Delsarte–Yudin bounds for 66 particles on the sphere S² with the flat-topped repulsion exp(−r⁴)

N = 66 classical particles lie on the unit sphere in ℝ³, and r is the chord between two. The energy E sums exp(−r⁴) over all 2145 pairs, and E₀ is its minimum. Particles may coincide.

Bounds are rounded outwards (lower ones down, upper ones up). Gaps and the slack on the trial come from the printed bounds.

Write exp(−r⁴) as f(t), with t = x·y = 1 − r²/2. The zonal polynomials of S² are P₁ = t, P₂ = (3t² − 1)/2, P₃ = (5t³ − 3t)/2, P₄ = (35t⁴ − 30t² + 3)/8, P₅ = (63t⁵ − 70t³ + 15t)/8, … By the addition theorem, each structure factor S_k = 1 + (1/33) Σ_pairs P_k(t) is a sum of squares. For h = Σ c_k P_k,
E = 2178 c₀ − 33 h(1) + Σ_pairs (f − h) + 33 Σ_(k≥1) c_k S_k,
so E₀ ≥ 2178 c₀ − 33 h(1) if h ≤ f and c₁, c₂, … ≥ 0. Numerically f = 0.222 + 0.477 P₁ + 0.378 P₂ + 0.106 P₃ − 0.0748 P₄ − 0.0915 P₅ − 0.0347 P₆ + … The negative P₄ term rules out h = f.

Linear programs find h, and interval arithmetic proves h ≤ f. The dual optimum (uncertified) gives a particle w partners at each contact point t, and its first negative S_k shows the least degree worth trying next.
degree | t (w) with w ≥ 0.01 | f(t) | lower bound | next S_k ≤ −0.002 (k ≤ 30) | seconds
1 | −0.015 (65) | 0.016 | 34 | S₂ = −31 | 0.04
2 | −1 (16.2), 0.313 (48.8) | 1×10⁻⁷, 0.151 | 242 | S₃ = −34 | 0.03
3 | −0.793 (18.9), 0.15 (37.9), 1 (8.3) | 3×10⁻⁶, 0.056, 1 | 342.7 | S₆ = −4.5 | 0.04
6 | −1 (1.7), −0.752 (18), 0.162 (37.2), 1 (8.2) | 1×10⁻⁷, 5×10⁻⁶, 0.06, 1 | 343.6 | S₇ = −2.0 | 0.05
8 | −0.888 (7.8), −0.689 (11.9), 0.16 (37), 1 (8.2) | 6×10⁻⁷, 1×10⁻⁵, 0.059, 1 | 344.1 | S₂₀ = −1.6 | 0.05
20 | −0.897 (6.3), −0.812 (2.6), −0.683 (10.9), 0.16 (37), 1 (8.2) | 6×10⁻⁷, 2×10⁻⁶, 1×10⁻⁵, 0.059, 1 | 344.1 | – | 0.08

The best of 300 descents puts the particles on 7 sites, to within r = 0.02: 2 sites holding 11, 4 sites holding 9 and 1 site holding 8. Pairs of sites lie at t = −1.000 (×1), −0.824 (×2), −0.805 (×2), −0.785 (×1), −0.003 (×4), 0.001 (×4), 0.004 (×2), 0.296 (×2), 0.297 (×1), 0.328 (×2). Its S_k start 0.0039, 0.0072, 0.020, 23, 14, 1.1. Its verified energy gives 344.1 ≤ E₀ ≤ 357.0. Random positions average 475.2, so the correlation energy (the amount that the upper bound saves) is 118.2. Relative to the correlation energy, the gap is 273% at degree 1, 97% at 2, 12% at 3, 11% at 6, 11% at 8 and 11% at 20.

A short certificate is exactly
h = 0.1719 + 0.389 P₁ + 0.322 P₂ + 0.117 P₃,
with h ≤ f proved on 11 subintervals. It has h(1) = 0.9999 against f(1) = 1, so E₀ ≥ 341.4. Its slack on the trial is 15.6. From unrounded values, the S_k supply 1.3% of that. The table shares out the rest, assigning the trial's pairs to the nearest local minimum of f − h.
t | P₁, P₂, P₃ | f | h | pairs | share of slack
−0.795 | −0.795, 0.448, −0.064 | 3×10⁻⁶ | −0.0005 | 508 | 11.0%
0.15 | 0.15, −0.466, −0.217 | 0.0556 | 0.0548 | 1355 | 87.5%
1 | 1, 1, 1 | 1.0000 | 0.9999 | 282 | 0.2%

The same h gives E₀ ≥ 0.08595N² − 0.49995N for every N.
N | lower | trial's sites × occupancy | upper
64 | 320.0 | 8×8 | 334.6
65 | 330.6 | 2×11 + 3×9 + 2×8 | 345.9
66 | 341.4 | 2×11 + 4×9 + 1×8 | 357.0
67 | 352.3 | 3×9 + 5×8 | 368.5
68 | 363.4 | 4×9 + 4×8 | 380.4

Must particles come close? If all pairs have r ≥ r₀, h ≤ f is only needed there, and degree 30 gives E ≥ 345.0 for r₀ = 0.05, E ≥ 350.4 for r₀ = 0.1 and E ≥ 387.4 for r₀ = 0.2. The last exceeds the upper bound, so every ground state has a pair with r < 0.2.